Bounds from the relative motion of a pair: 12 bosons in a 3D trap at coupling 1/2

In the 3D continuum and in oscillator units, 12 bosons have H = Σ (pᵢ² + rᵢ²)/2 + Σ 1/(2rᵢⱼ), with 66 pairs. Bound the lowest energy E.

Final and intermediate bounds are rounded outwards (lower ones down, upper ones up), with their coefficients rounded in the safe direction. Gaps come from the printed bounds.

1. Hall and Post's identity. Σ pᵢ² = ((Σ pᵢ)² + Σ (pᵢ − pⱼ)²)/12, and the same holds for positions. So H is the centre of mass, at 3/2, plus 1/6 of a sum over pairs of h = −∇² + r²/4 + 3/r.

2. The pair. If φu > 0 and Q = r(h − ε)(φu)/φ ≥ 0, then h ≥ ε at that angular momentum, by Barta's inequality. The polynomial u is the series solution of Q = 0, cut off and rounded down.
ε = 3.29, φ = exp(−0.205r²): Q = −ru″ − (2 − 0.82r²)u′ + (3 − 2.06r + 0.0819r³)u.
Then u = 1 + 1.5r gives Q ≥ 2.44r − 1.86r² + 0.0819r³ + 0.122r⁴ ≥ r(r − 2.042)²(0.58014 + 0.122r), term by term.
Hence E ≥ 3/2 + 11·3.29 = 37.69.

3. A tangent instead. 1/r is convex in r², so 1/r ≥ 3/(2d) − r²/(2d³) for any d > 0, which leaves a solvable oscillator. The sum of rᵢⱼ² is the particle number times the sum of squared distances from the centre of mass, so only the relative modes soften, to a frequency Ω. Here Ω² = 1 − 6/d³ and the constant is 49.5/d. Filling shells, the relative modes give at least (33/2)Ω. At and near the optimized d:
d = 1.9: Ω = √(1 − 6/1.9³) ≥ 0.3538 and E ≥ 3/2 + (33/2)·0.3538 + 49.5/1.9 ≥ 33.39
d = 2.2: Ω = √(1 − 6/2.2³) ≥ 0.6606 and E ≥ 3/2 + (33/2)·0.6606 + 49.5/2.2 ≥ 34.89
d = 2.7: Ω = √(1 − 6/2.7³) ≥ 0.8337 and E ≥ 3/2 + (33/2)·0.8337 + 49.5/2.7 ≥ 33.58

4. A trial state. With all 12 in exp(−r²/2), the relative motion has the oscillator energy 33/2, half of it kinetic, and Σ⟨1/rᵢⱼ⟩ = 66·√(2/π) ≤ 52.661.

5. The upper bound. Stretching only the relative coordinates by t gives ⟨H⟩ ≤ 3/2 + 33/(4t²) + 33t²/4 + 26.331/t. At t = 1.33, E ≤ 40.56.

Result: 37.69 ≤ E ≤ 40.56. Relative to the trial energy's rise above the free level, 40.56 − 18 = 22.56, the gaps are 12.7% (last polynomial) and 25.1% (tangent). The pair's numerical solution, which guided each ε, would raise 37.69 to 39.06 (uncertified).

Second case. 12 bosons have H = Σ (pᵢ² + rᵢ²)/2 + Σ 0.8/rᵢⱼ, with 66 pairs.

1. Hall and Post's identity. Σ pᵢ² = ((Σ pᵢ)² + Σ (pᵢ − pⱼ)²)/12, and the same holds for positions. So H is the centre of mass, at 3/2, plus 1/6 of a sum over pairs of h = −∇² + r²/4 + 4.8/r.

2. The pair.
ε = 4.05, φ = exp(−0.165r²): Q = −ru″ − (2 − 0.66r²)u′ + (4.8 − 3.06r + 0.1411r³)u.
Then u = 1 + 2.4r gives Q ≥ 8.46r − 5.76r² + 0.141r³ + 0.338r⁴ ≥ r(r − 2.25)²(1.662 + 0.338r), term by term.
ε = 4.25, φ = exp(−0.23r²): Q = −ru″ − (2 − 0.92r²)u′ + (4.8 − 2.87r + 0.0384r³)u.
Then u = 1 + 2.4r + 1.44r² gives Q ≥ 0.01r + 2.232r² − 1.445r³ + 0.09216r⁴ + 0.05529r⁵ ≥ r²(r − 2.45)²(0.3630 + 0.05529r), term by term.
The first polynomial gives E ≥ 3/2 + 11·4.05 = 46.05, and the last E ≥ 3/2 + 11·4.25 = 48.25.

3. A tangent instead. Here Ω² = 1 − 9.6/d³ and the constant is 79.2/d. Filling shells, the relative modes give at least (33/2)Ω. At and near the optimized d:
d = 2.4: Ω = √(1 − 9.6/2.4³) ≥ 0.5527 and E ≥ 3/2 + (33/2)·0.5527 + 79.2/2.4 ≥ 43.61
d = 3: Ω = √(1 − 9.6/3³) ≥ 0.8027 and E ≥ 3/2 + (33/2)·0.8027 + 79.2/3 ≥ 41.14

4. A trial state. As in the last case.

5. The upper bound. Stretching only the relative coordinates by t gives ⟨H⟩ ≤ 3/2 + 33/(4t²) + 33t²/4 + 42.129/t. At t = 1.48, E ≤ 51.81.

Result: 48.25 ≤ E ≤ 51.81. Relative to the trial energy's rise above the free level, 51.81 − 18 = 33.81, the gaps are 17.0% (first polynomial), 10.5% (last polynomial) and 24.3% (tangent). The pair's numerical solution would raise 48.25 to 48.83 (uncertified).

Third case. 12 bosons have H = Σ (pᵢ² + rᵢ²)/2 + Σ 1.2/rᵢⱼ, with 66 pairs.

1. Hall and Post's identity. Σ pᵢ² = ((Σ pᵢ)² + Σ (pᵢ − pⱼ)²)/12, and the same holds for positions. So H is the centre of mass, at 3/2, plus 1/6 of a sum over pairs of h = −∇² + r²/4 + 7.2/r.

2. The pair.
ε = 4.9, φ = exp(−0.115r²): Q = −ru″ − (2 − 0.46r²)u′ + (7.2 − 4.21r + 0.1971r³)u.
Then u = 1 + 3.6r gives Q ≥ 21.7r − 13.5r² + 0.197r³ + 0.709r⁴ ≥ r(r − 2.43)²(3.642 + 0.709r), term by term.
ε = 5.19, φ = exp(−0.2r²): Q = −ru″ − (2 − 0.8r²)u′ + (7.2 − 3.99r + 0.09r³)u.
Then u = 1 + 3.6r + 3.6r² gives Q ≥ 0.33r + 14.4r² − 8.52r³ + 0.324r⁴ + 0.324r⁵ ≥ r²(r − 2.65)²(2.041 + 0.324r), term by term.
ε = 5.314, φ = exp(−0.235r²): Q = −ru″ − (2 − 0.94r²)u′ + (7.2 − 3.904r + 0.0291r³)u.
Then u = 1 + 3.6r + 3.669r² + 1.312r³ gives Q ≥ 0.002r + 0.0024r² + 2.0494r³ − 1.3175r⁴ + 0.10676r⁵ + 0.038179r⁶ ≥ r³(r − 2.59)²(0.3045 + 0.038179r), term by term.
The first polynomial gives E ≥ 3/2 + 11·4.9 = 55.4, and the last E ≥ 3/2 + 11·5.314 ≥ 59.95.

3. A tangent instead. Here Ω² = 1 − 14.4/d³ and the constant is 118.8/d. Filling shells, the relative modes give at least (33/2)Ω. At and near the optimized d:
d = 2.6: Ω = √(1 − 14.4/2.6³) ≥ 0.4250 and E ≥ 3/2 + (33/2)·0.4250 + 118.8/2.6 ≥ 54.20
d = 3.3: Ω = √(1 − 14.4/3.3³) ≥ 0.7741 and E ≥ 3/2 + (33/2)·0.7741 + 118.8/3.3 ≥ 50.27

4. A trial state. As in the last case.

5. The upper bound. Stretching only the relative coordinates by t gives ⟨H⟩ ≤ 3/2 + 33/(4t²) + 33t²/4 + 63.194/t. At t = 1.64, E ≤ 65.29.

Result: 59.95 ≤ E ≤ 65.29. Relative to the trial energy's rise above the free level, 65.29 − 18 = 47.29, the gaps are 20.9% (first polynomial), 11.3% (last polynomial) and 23.5% (tangent). The pair's numerical solution would raise 59.95 to 60.26 (uncertified).